Certifying the spin gap of a ring of 12 sites in the attractive Hubbard model

The 12 sites have one orbital each, and the 12 bonds are 1–2–…–12 and 1–12. The Hamiltonian is H = −t Σ hᵢⱼ + U Σ nᵢ↑nᵢ↓, where hᵢⱼ = Σσ (c†ᵢσ cⱼσ + h.c.) hops along a bond. Here t = 1 and U = −2, so energies are in units of t.

For 11 electrons in this finite lattice model, E(S) is the lowest energy with total spin S. Which spin lies lowest, and by how much?

Bounds are rounded outwards (lower ones down, upper ones up). Gaps and percentages come from the rounded numbers.

The one-electron levels are ±2, ±1.732 (twice), ±1 (twice) and 0 (twice), so 11 free electrons leave an open shell, with one in the two orbitals at 0. That level is spanned by |1⟩ − |3⟩ + |5⟩ − |7⟩ + |9⟩ − |11⟩ and |2⟩ − |4⟩ + |6⟩ − |8⟩ + |10⟩ − |12⟩, which share no site. The table has the first four of the six possible spins.

S | multiplets | free electrons | E(S) ≤ (Lanczos vector)
1/2 | 339,768 | −14.93 | −20.727
3/2 | 283,140 | −13.93 | −19.234
5/2 | 94,380 | −11.93 | −16.400
7/2 | 13,728 | −9.20 | −12.501

The trial states suggest Δ = E(3/2) − E(1/2) ≈ 1.493, but a positive lower bound on Δ needs a lower bound on E(3/2) above −20.727. We minimize ⟨H⟩ over moments for which ⟨A†B⟩ is a positive semidefinite matrix, and verify the dual solution in interval arithmetic. The sector enters as ⟨A†Z⟩ = 0 for Z = Σnᵢ − 11 and the total Sᶻ − S and S⁺, which annihilate a multiplet's top state. Moments are averaged over the 24 permutations of the sites that preserve H. Rung 0 draws A and B from 1, cᵢσ, nᵢ, nᵢ↑nᵢ↓, cᵢ↑cᵢ↓ and the spins Sᵢ, and each later rung adds a family, all together with adjoints, spin-rotated images and i ↔ j.

rung | added | moments | seconds | E(1/2) ≥ | E(3/2) ≥ | Δ ≥ | Δ ≤
0 | – | 63 and 63 | 0.1 | −24.929 | −21.929 | −1.202 | 5.695
1 | nᵢ↓cᵢ↑ on the 12 sites | 87 and 87 | 0.2 | −21.482 | −19.959 | 0.768 | 2.248
2 | c†ⱼ↓cᵢ↑cᵢ↓ on the 12 bonds | 160 and 160 | 0.3 | −21.415 | −19.807 | 0.920 | 2.181
3 | nᵢcⱼ↑ on the 12 bonds | 269 and 269 | 0.7 | −21.129 | −19.566 | 1.161 | 1.895
4 | c†ᵢσ cⱼσ′ and cᵢσ cⱼσ′ on the 12 bonds | 386 and 386 | 1 | −21.125 | −19.563 | 1.164 | 1.891
5 | c†ₖ↓cᵢ↑cᵢ↓ on the 12 pairs i, k two bonds apart | 525 and 525 | 1.8 | −21.082 | −19.530 | 1.197 | 1.848
6 | nᵢcₖ↑ on the 12 pairs i, k two bonds apart | 690 and 690 | 2.8 | −21.031 | −19.476 | 1.251 | 1.797
7 | Sᶻᵢcⱼ↑ + S⁻ᵢcⱼ↓ on the 12 bonds | 902 and 902 | 6.1 | −20.979 | −19.429 | 1.298 | 1.745

Rung 1 is the first to prove Δ > 0, and the last bracket is 30% as wide as the expected gap. For the other spins, rung 0 without the condition on S⁺ gives E(S) ≥ −17.929 for all S ≥ 5/2. So the ground state is a doublet, and these bounds put every other spin at least 1.298 higher. The differences of each rung's two lower bounds, 1.523, 1.608, 1.563, 1.562, 1.552, 1.555 and 1.550 from rung 1 on, are only estimates. At rung 7, a rotation-invariant mixture with only ⟨S²⟩ ≥ 15/4 has 449 moments and gives E(3/2) ≥ −20.806, a loss of 1.377. Keeping Sᶻ = 3/2 but dropping the condition on S⁺ gives −19.429, with no loss at these digits.

Some uncertified moments at rung 7, beside the symmetry-averaged trial states', are:

moment | S = 1/2, optimum | S = 1/2, trial | S = 3/2, optimum | S = 3/2, trial
⟨Sᶻ₁⟩ | 0.042 | 0.042 | 0.125 | 0.125
⟨h₁₂⟩ | 1.171 | 1.178 | 1.107 | 1.112
electrons per orbital at −1.732 | 1.946 | 1.945 | 1.961 | 1.954
electrons per orbital at −1.000 | 1.878 | 1.918 | 1.484 | 1.476
electrons per orbital at 0.000 | 0.591 | 0.539 | 0.925 | 0.992
electrons per orbital at 1.000 | 0.046 | 0.061 | 0.092 | 0.046
electrons per orbital at 1.732 | 0.043 | 0.042 | 0.040 | 0.037

For other values of U the first rungs give these lower bounds on Δ.

U | E(1/2) ≤ | E(3/2) ≤ | difference | rung 1 | rung 2 | rung 3 | rung 4 | rung 5 | rung 6 | rung 7
−8 | −45.478 | −39.910 | 5.568 | 3.232 | 3.876 | 4.650 | 4.651 | 4.722 | 4.798 | 4.966
1 | −12.627 | −11.773 | 0.854 | 0.532 | 0.577 | 0.634 | 0.645 | 0.683 | 0.697 | 0.754
2 | −10.727 | −9.991 | 0.736 | −0.040 | 0.067 | 0.197 | 0.213 | 0.281 | 0.318 | 0.474
4 | −8.041 | −7.500 | 0.541 | −0.949 | −0.786 | −0.446 | −0.410 | −0.307 | −0.220 | 0.048
8 | −5.478 | −5.159 | 0.319 | −1.656 | −1.509 | −0.817 | −0.697 | −0.602 | −0.487 | −0.223
16 | −3.809 | −3.646 | 0.163 | −1.866 | −1.796 | −0.684 | −0.473 | −0.432 | −0.333 | −0.199